Binary alloy on the triangular lattice, with V₁, V₂ and W

The infinite triangular lattice consists of the integer points (x, y), with metric R² = x² + xy + y². Each site has an occupation n = 0 or 1, and H = Σ V nᵢnⱼ + Σ W nᵢnⱼnₖ, counting each pair once, with couplings labelled by symmetry class. A solute atom has n = 1, and a host atom n = 0. W acts on every image of the equilateral triangle (0,0), (1,0), (0,1) (2 per site).

class | R² | example | pairs per site
1 | 1 | (0,0) to (1,0) | 3
2 | 3 | (0,0) to (1,1) | 3

Bound the least energy per site E₀ at each concentration θ from 0 to 1, for (V₁, V₂, W) = (3, −1, 1), (5, 1, 2), (12, 1, 5), (12, 2, −1), (2, 1, −1), (3, 2, −1), (5, 2, 1), (4, 1, −2), (−12, 9, −1) and (20, −11, −10).

With spatial averages θ = ⟨n⟩, P = ⟨nᵢnⱼ⟩ and T = ⟨nᵢnⱼnₖ⟩, the energy per site is E = 3V₁P₁ + 3V₂P₂ + 2WT. An inequality that holds in every state of a small cluster can be averaged over all the cluster's symmetry images. That makes it a linear constraint on these moments in any configuration, periodic or not. Below, a, b, c, … are the values on a cluster's sites, in order, and brackets give the classes of their pairs. Coexisting domains of two structures attain the chord between their points (θ, E). Kanamori's method proves a chord to be E₀ by writing E minus the chord as a sum of nonnegative terms.

For (3, −1, 1), E = 9P₁ − 3P₂ + 2T. A search of periodic cells suggests these structures, with moments (θ, P₁, P₂, T):
I: the pure host; (0, 0, 0, 0); E = 0
II: solute atoms only where x − y ≡ 0 mod 3 (3-site √3×√3 cell); (1/3, 0, 1/3, 0); E = −1
III: host atoms only where x − y ≡ 0 mod 3 (3-site √3×√3 cell); (2/3, 1/3, 2/3, 0); E = 1
IV: the pure solute; (1, 1, 1, 1); E = 8

On the pair a (0,0), b (1,1) [in class 2], L₁ = ⟨b(1−a)⟩ = θ − P₂ ≥ 0.
Chord I–II is exact, as E + 3θ = 3L₁ + 9P₁ + 2T ≥ 0.
On the equilateral triangle a (0,0), b (1,0), c (0,1) [all pairs in class 1], the integer N = a+b+c has ⟨N⟩ = 3θ and ⟨N²⟩ = 3θ + 6P₁, so (N−1)(N−2) ≥ 0 gives L₂ = 1 − 3θ + 3P₁ ≥ 0.
Chord II–III is exact, as E − (6θ − 3) = 3L₁ + 3L₂ + 2T ≥ 0.
On (0,0), (1,0) [in class 1], L₃ = ⟨(1−a)(1−b)⟩ = 1 − 2θ + P₁ ≥ 0.
On (0,0), (1,0), (0,1) [all pairs in class 1; abc in T], ⟨a(1−b)(1−c) + b(1−a)(1−c) + c(1−a)(1−b)⟩ = 3θ − 6P₁ + 3T, so L₄ = θ − 2P₁ + T ≥ 0.
Chord III–IV is exact, as E − (21θ − 13) = 3L₁ + 13L₃ + 2L₄ ≥ 0.

The formation energies E − 8θ are −11/3 (II) and −13/3 (III). A linear program at fixed θ also bounds E₀, starting from the range that the one-site moment leaves each term alone (Fréchet's inequalities). At the θ of II and III these already give E₀ ≥ −1 and 1, which they attain. The L add nothing there.

For (5, 1, 2), E = 15P₁ + 3P₂ + 4T. The candidates are:
I: θ = 0, E = 0
V: solute atoms only at (0,0), with periods (2,0), (0,2) (4-site 2×2 cell); (1/4, 0, 0, 0); E = 0
VI: solute atoms only where y ≡ 0 mod 2 (2-site cell); (1/2, 1/6, 1/6, 0); E = 3
III: θ = 2/3, E = 7
VII: host atoms only at (0,0), with periods (2,0), (0,2) (4-site 2×2 cell); (3/4, 1/2, 1/2, 1/4); E = 10
IV: θ = 1, E = 22

Chord I–V is exact, as E = 15P₁ + 3P₂ + 4T ≥ 0.
On the rhombus a (0,0), b (1,0), c (0,1), d (1,1) [ab, ac, bc, bd, cd in class 1; ad in 2], N = a+b+c+d has ⟨N⟩ = 4θ and ⟨N²⟩ = 4θ + 10P₁ + 2P₂, so (N−1)(N−2) ≥ 0 gives L₅ = 1 − 4θ + 5P₁ + P₂ ≥ 0.
Chord V–VI is exact, as E − (12θ − 3) = 3L₅ + 4T ≥ 0.
On the sites of L₅, N = a+b+c+d has ⟨N⟩ = 4θ and ⟨N²⟩ = 4θ + 10P₁ + 2P₂, so (N−2)(N−3) ≥ 0 gives L₆ = 3 − 8θ + 5P₁ + P₂ ≥ 0.
Chord VI–III is exact, as E − (24θ − 9) = 3L₆ + 4T ≥ 0.
Chord III–VII is exact, as E − (36θ − 17) = 8L₃ + 4L₄ + 3L₆ ≥ 0.
On the sites of L₁, L₇ = ⟨(1−a)(1−b)⟩ = 1 − 2θ + P₂ ≥ 0.
Chord VII–IV is exact, as E − (48θ − 26) = 23L₃ + 4L₄ + 3L₇ ≥ 0.
The formation energies E − 22θ are −11/2 (V), −8 (VI), −23/3 (III) and −13/2 (VII). At θ = 2/3 the linear program's bound, with Fréchet's inequalities always kept, drops from 7 to 6 without L₆. No other single L matters there.

For (12, 1, 5), E = 36P₁ + 3P₂ + 10T. The candidates are:
I: θ = 0, E = 0
V: θ = 1/4, E = 0
II: θ = 1/3, E = 1
VI: θ = 1/2, E = 13/2
III: θ = 2/3, E = 14
VII: θ = 3/4, E = 22
IV: θ = 1, E = 49

Chord I–V is exact, as E = 36P₁ + 3P₂ + 10T ≥ 0.
Chord V–II is exact, as E − (12θ − 3) = 3L₅ + 21P₁ + 10T ≥ 0.
Chord II–VI is exact, as E − (33θ − 10) = 7L₂ + 3L₅ + 10T ≥ 0.
Chord VI–III is exact, as E − (45θ − 16) = 7L₂ + 3L₆ + 10T ≥ 0.
Chord III–VII is exact, as E − (96θ − 50) = 41L₃ + 10L₄ + 3L₆ ≥ 0.
Chord VII–IV is exact, as E − (108θ − 59) = 56L₃ + 10L₄ + 3L₇ ≥ 0.
The formation energies E − 49θ are −49/4 (V), −46/3 (II), −18 (VI), −56/3 (III) and −59/4 (VII). At θ = 2/3 the linear program's bound drops from 14 to 13 without L₆. No other single L matters there.

For (12, 2, −1), E = 36P₁ + 6P₂ − 2T. The candidates are:
I: θ = 0, E = 0
V: θ = 1/4, E = 0
II: θ = 1/3, E = 2
VI: θ = 1/2, E = 7
VII: θ = 3/4, E = 41/2
IV: θ = 1, E = 40

On the sites of L₄, ⟨ab(1−c) + ac(1−b) + bc(1−a)⟩ = 3P₁ − 3T, so L₈ = P₁ − T ≥ 0.
Chord I–V is exact, as E = 2L₈ + 34P₁ + 6P₂ ≥ 0.
Chord V–II is exact, as E − (24θ − 6) = 6L₅ + 2L₈ + 4P₁ ≥ 0.
On the sites of L₄, L₉ = ⟨(1−a)(1−b)(1−c)⟩ = 1 − 3θ + 3P₁ − T ≥ 0.
Chord II–VI is exact, as E − (30θ − 8) = 6L₅ + 2L₉ ≥ 0.
Chord VI–VII is exact, as E − (54θ − 20) = 6L₆ + 2L₉ ≥ 0.
Chord VII–IV is exact, as E − (78θ − 38) = 30L₃ + 6L₇ + 2L₉ ≥ 0.
The formation energies E − 40θ are −10 (V), −34/3 (II), −13 (VI) and −19/2 (VII). At θ = 1/2 the linear program's bound drops from 7 to 20/3 without L₉. No other single L matters there.

For (2, 1, −1), E = 6P₁ + 3P₂ − 2T. The candidates are:
I: θ = 0, E = 0
V: θ = 1/4, E = 0
VIII: solute atoms only where 5x − y ≡ 0, 1, 3, 4, 6, 13 mod 15 (15-site cell); (2/5, 2/15, 1/15, 1/15); E = 13/15
VI: θ = 1/2, E = 3/2
IX: host atoms only where y ≡ 0 mod 3 (3-site cell); (2/3, 4/9, 1/3, 1/3); E = 3
IV: θ = 1, E = 7

Chord I–V is exact, as E = 2L₈ + 4P₁ + 3P₂ ≥ 0.
On the centred triangle a (1,−1), b (−1,0), c (0,0), d (0,1) [ac, bc, cd in 1; ab, ad, bd in 2], N = a+b+c+d has ⟨N⟩ = 4θ and ⟨N²⟩ = 4θ + 6P₁ + 6P₂, so (N−1)(N−2) ≥ 0 gives L₁₀ = 1 − 4θ + 3P₁ + 3P₂ ≥ 0.
On the rhombus a (0,0), b (1,0), c (0,1), d (1,1) [ab, ac, bc, bd, cd in 1; ad in 2; abc, bcd in T], L₁₁ = ⟨abd + acd(1−b) + (1−a)(1−b)(1−c)(1−d)⟩ = 1 − 4θ + 5P₁ + P₂ − 2T ≥ 0.
On the sites of L₁₁, L₁₂ = ⟨abd(1−c) + acd(1−b) + bc(1−a)(1−d) + (1−a)(1−b)(1−c)(1−d)⟩ = 1 − 4θ + 6P₁ + P₂ − 4T ≥ 0.
Chord V–VIII is exact, as E − ((52/9)θ − 13/9) = (7/9)L₁₀ + (1/3)L₁₁ + (1/3)L₁₂ ≥ 0.
On (2,0), (0,1), (1,2) [all pairs in class 2], (a+b+c−1)(a+b+c−2) ≥ 0 gives L₁₃ = 1 − 3θ + 3P₂ ≥ 0.
Chord VIII–VI is exact, as E − ((19/3)θ − 5/3) = (1/3)L₁₀ + L₁₁ + (1/3)L₁₃ ≥ 0.
Chord VI–IX is exact, as E − (9θ − 3) = 2L₉ + L₁₃ ≥ 0.
Chord IX–IV is exact, as E − (12θ − 5) = 3L₇ + 2L₉ ≥ 0.
The formation energies E − 7θ are −7/4 (V), −29/15 (VIII), −2 (VI) and −5/3 (IX).

For (3, 2, −1), E = 9P₁ + 6P₂ − 2T. The candidates are:
I: θ = 0, E = 0
V: θ = 1/4, E = 0
VIII: θ = 2/5, E = 22/15
VI: θ = 1/2, E = 5/2
IX: θ = 2/3, E = 16/3
VII: θ = 3/4, E = 7
IV: θ = 1, E = 13

Chord I–V is exact, as E = 2L₈ + 7P₁ + 6P₂ ≥ 0.
Chord V–VIII is exact, as E − ((88/9)θ − 22/9) = (16/9)L₁₀ + (1/3)L₁₁ + (1/3)L₁₂ ≥ 0.
Chord VIII–VI is exact, as E − ((31/3)θ − 8/3) = (4/3)L₁₀ + L₁₁ + (1/3)L₁₃ ≥ 0.
On the sites of L₁₀, N = a+b+c+d has ⟨N⟩ = 4θ and ⟨N²⟩ = 4θ + 6P₁ + 6P₂, so (N−2)(N−3) ≥ 0 gives L₁₄ = 3 − 8θ + 3P₁ + 3P₂ ≥ 0.
Chord VI–IX is exact, as E − (17θ − 6) = 2L₉ + L₁₃ + L₁₄ ≥ 0.
Chord IX–VII is exact, as E − (20θ − 8) = 3L₇ + 2L₉ + L₁₄ ≥ 0.
Chord VII–IV is exact, as E − (24θ − 11) = 3L₃ + 6L₇ + 2L₉ ≥ 0.
The formation energies E − 13θ are −13/4 (V), −56/15 (VIII), −4 (VI), −10/3 (IX) and −11/4 (VII). At θ = 1/2 the linear program's bound drops from 5/2 to 22/9 without L₁₃. No other single L matters there.

For (5, 2, 1), E = 15P₁ + 6P₂ + 2T. The candidates are:
I: θ = 0, E = 0
V: θ = 1/4, E = 0
VI: θ = 1/2, E = 7/2
VII: θ = 3/4, E = 11
IV: θ = 1, E = 23

Chord I–V is exact, as E = 15P₁ + 6P₂ + 2T ≥ 0.
Chord V–VI is exact, as E − (14θ − 7/2) = (9/4)L₅ + (5/4)L₁₀ + 2T ≥ 0.
On the rhombus a (0,0), b (1,0), c (0,1), d (1,1) [bc in 1; ad in 2; abc, bcd in T], L₁₅ = ⟨abcd + (1−a)(1−c)(1−d) + c(1−a)(1−b)(1−d)⟩ = 1 − 2θ − P₁ + P₂ + 2T ≥ 0.
Chord VI–VII is exact, as E − (30θ − 23/2) = (11/4)L₆ + (3/4)L₁₄ + L₁₅ ≥ 0.
Chord VII–IV is exact, as E − (48θ − 25) = 19L₃ + 2L₄ + 6L₇ ≥ 0.
The formation energies E − 23θ are −23/4 (V), −8 (VI) and −25/4 (VII).

For (4, 1, −2), E = 12P₁ + 3P₂ − 4T. The candidates are:
I: θ = 0, E = 0
V: θ = 1/4, E = 0
VI: θ = 1/2, E = 5/2
IX: θ = 2/3, E = 5
IV: θ = 1, E = 11

Chord I–V is exact, as E = 4L₈ + 8P₁ + 3P₂ ≥ 0.
Chord V–VI is exact, as E − (10θ − 5/2) = (1/4)L₅ + (1/4)L₁₀ + 2L₁₁ ≥ 0.
Chord VI–IX is exact, as E − (15θ − 5) = 4L₉ + L₁₃ ≥ 0.
Chord IX–IV is exact, as E − (18θ − 7) = 3L₇ + 4L₉ ≥ 0.
The formation energies E − 11θ are −11/4 (V), −3 (VI) and −7/3 (IX).

For (−12, 9, −1), E = −36P₁ + 27P₂ − 2T. The candidates are:
I: θ = 0, E = 0
X: solute atoms only where y ≡ 0, 1 mod 4 (4-site cell); (1/2, 1/3, 1/6, 1/4); E = −8
IV: θ = 1, E = −11

On (0,0), (1,0), (1,1) [ab, bc in 1; ac in 2], (a−b+c)(a−b+c−1) ≥ 0 gives L₁₆ = θ − 2P₁ + P₂ ≥ 0.
On the sites of L₁₀, N = a+b−c+d has ⟨N⟩ = 2θ and ⟨N²⟩ = 4θ − 6P₁ + 6P₂, so N(N−1) ≥ 0 gives L₁₇ = θ − 3P₁ + 3P₂ ≥ 0.
On the sites of L₁₅, L₁₈ = ⟨abd(1−c) + ad(1−b) + bc(1−a)(1−d)⟩ = P₁ + P₂ − 2T ≥ 0.
Chord I–X is exact, as E + 16θ = 11L₁₆ + 5L₁₇ + L₁₈ ≥ 0.
On the sites of L₁₀, N = a+b−c+d has ⟨N⟩ = 2θ and ⟨N²⟩ = 4θ − 6P₁ + 6P₂, so (N−1)(N−2) ≥ 0 gives L₁₉ = 1 − θ − 3P₁ + 3P₂ ≥ 0.
Chord X–IV is exact, as E − (−6θ − 5) = 11L₁₆ + L₁₈ + 5L₁₉ ≥ 0.
At θ = 1/2 the linear program's bound drops from −8 to −107/12 without L₁₆ and −97/12 without L₁₈. No other single L matters there.

For (20, −11, −10), E = 60P₁ − 33P₂ − 20T. The candidates are:
I: θ = 0, E = 0
II: θ = 1/3, E = −11
IV: θ = 1, E = 7

Chord I–II is exact, as E + 33θ = 33L₁ + 20L₈ + 40P₁ ≥ 0.
Chord II–IV is exact, as E − (27θ − 20) = 33L₁ + 20L₉ ≥ 0.

The searches whose results were kept took 0.8 s.